The spectral gap from a supersymmetric partner

(a) On the line let W = 2 tanh³x + tanh x and H₋ = −d²/dx² + W² − W′. Its gap Δ is the slowest relaxation rate of the diffusion dX = −2W(X)dt + √2·dB. Bound Δ.
(b) As in (a), with W = 3 tanh³x + tanh x.

Bounds are rounded outwards (lower ones down, upper ones up). Percentages come from the rounded numbers as printed.

(a) With Q = d/dx + W, H₋ = Q†Q annihilates the normalizable exp(−∫W). QQ† has the same spectrum without that zero, so Δ is the lowest level of H = QQ† = −d²/dx² + V, with V = W² + W′. Put t = tanh x ∈ (−1, 1), so that t′ = 1 − t² and V = 4t⁶ − 2t⁴ + 6t² + 1, which tends to 9 on the left and 9 on the right.

The Bakry–Émery bound Δ ≥ inf 2W′ says nothing, as 2W′ = −12t⁴ + 10t² + 2 gets down to 0.

For real w(x), integrating ‖ψ′ + wψ‖² by parts gives H = A†A + U, with A = d/dx + w and U = V + w′ − w². As A†A ≥ 0, Δ ≥ inf U, and a number lies under U if the difference can be written with no negative term.

With w = at, U = 4t⁶ − 2t⁴ + (−a² − a + 6)t² + a + 1, and inf U is largest near a = 1.95. For w = 39t/20,
  w′ = 39/20 − 39t²/20 and w² = 1521t²/400
  U = 4t⁶ − 2t⁴ + 99t²/400 + 59/20
  U − 1179/400 = 4t⁶ − 2t⁴ + 99t²/400 + 1/400 = 4t²(t² − 1/4)² + (1/400)(1 − t²) ≥ 0
so Δ ≥ 1179/400 = 2.9475.

With w = bt³ + at, U = (4 − b²)t⁶ − (2ab + 3b + 2)t⁴ + (−a² − a + 3b + 6)t² + a + 1, and inf U is largest near a = 1.97 and b = 0.193. For w = t³/5 + 79t/40,
  w′ = −3t⁴/5 − 11t²/8 + 79/40 and w² = t⁶/25 + 79t⁴/100 + 6241t²/1600
  U = 99t⁶/25 − 339t⁴/100 + 1159t²/1600 + 119/40
  U − 297/100 = (99/25)t²(t² − 113/264)² + (1/200 − t²/880) ≥ 0
so Δ ≥ 297/100 = 2.97.

No orthogonality is needed for an upper bound on the partner. Take ψ = φ = (sech x)^(13/6), so that ψ′/φ = −13t/6. Averaging over the normalized φ², (n + 13/3)⟨tⁿ⁺¹⟩ = n⟨tⁿ⁻¹⟩, so ⟨t²⟩ = 3/16, ⟨t⁴⟩ = 27/352 and ⟨t⁶⟩ = 405/9856. Then
  kinetic = ⟨169t²/36⟩ = 169/192
  potential = ⟨4t⁶ − 2t⁴ + 6t² + 1⟩ = 405/2464 − 27/176 + 9/8 + 1 = 5263/2464
and Δ ≤ 169/192 + 5263/2464 = 44591/14784 < 3.0162.

So 2.9700 ≤ Δ ≤ 3.0162, a gap of 1.5% of Δ itself. Numerically (uncertified) Δ ≈ 3.01411. On the same scale the lower bounds 2.9475 and 2.9700 miss it by 2.2% and 1.5%, and the upper by 0.069%.

(b) Put t = tanh x ∈ (−1, 1), so that t′ = 1 − t² and V = 9t⁶ − 3t⁴ + 9t² + 1, which tends to 16 on the left and 16 on the right.

The Bakry–Émery bound Δ ≥ inf 2W′ says nothing, as 2W′ = −18t⁴ + 16t² + 2 gets down to 0.

With w = at, U = 9t⁶ − 3t⁴ + (−a² − a + 9)t² + a + 1, and inf U is largest near a = 2.50. For w = 5t/2,
  w′ = 5/2 − 5t²/2 and w² = 25t²/4
  U = 9t⁶ − 3t⁴ + t²/4 + 7/2
  U − 7/2 = 9t⁶ − 3t⁴ + t²/4 = 9t²(t² − 1/6)² ≥ 0
so Δ ≥ 7/2 = 3.5.

With w = bt³ + at, U = (9 − b²)t⁶ − (2ab + 3b + 3)t⁴ + (−a² − a + 3b + 9)t² + a + 1, and inf U is largest near a = 2.56 and b = 0.408. For w = t³/2 + 51t/20,
  w′ = −3t⁴/2 − 21t²/20 + 51/20 and w² = t⁶/4 + 51t⁴/20 + 2601t²/400
  U = 35t⁶/4 − 141t⁴/20 + 579t²/400 + 71/20
  U − 71/20 = 35t⁶/4 − 141t⁴/20 + 579t²/400 = (35/4)t²(t² − 141/350)² + 24t²/875 ≥ 0
so Δ ≥ 71/20 = 3.55.

Take ψ = φ = (sech x)^(11/4), so that ψ′/φ = −11t/4. Averaging over the normalized φ², (n + 11/2)⟨tⁿ⁺¹⟩ = n⟨tⁿ⁻¹⟩, so ⟨t²⟩ = 2/13, ⟨t⁴⟩ = 12/221 and ⟨t⁶⟩ = 40/1547. Then
  kinetic = ⟨121t²/16⟩ = 121/104
  potential = ⟨9t⁶ − 3t⁴ + 9t² + 1⟩ = 360/1547 − 36/221 + 18/13 + 1 = 3797/1547
and Δ ≤ 121/104 + 3797/1547 = 44775/12376 < 3.618.

So 3.550 ≤ Δ ≤ 3.618, a gap of 1.9% of Δ itself. Numerically (uncertified) Δ ≈ 3.6133. On the same scale the lower bounds 3.500 and 3.550 miss it by 3.1% and 1.8%, and the upper by 0.13%.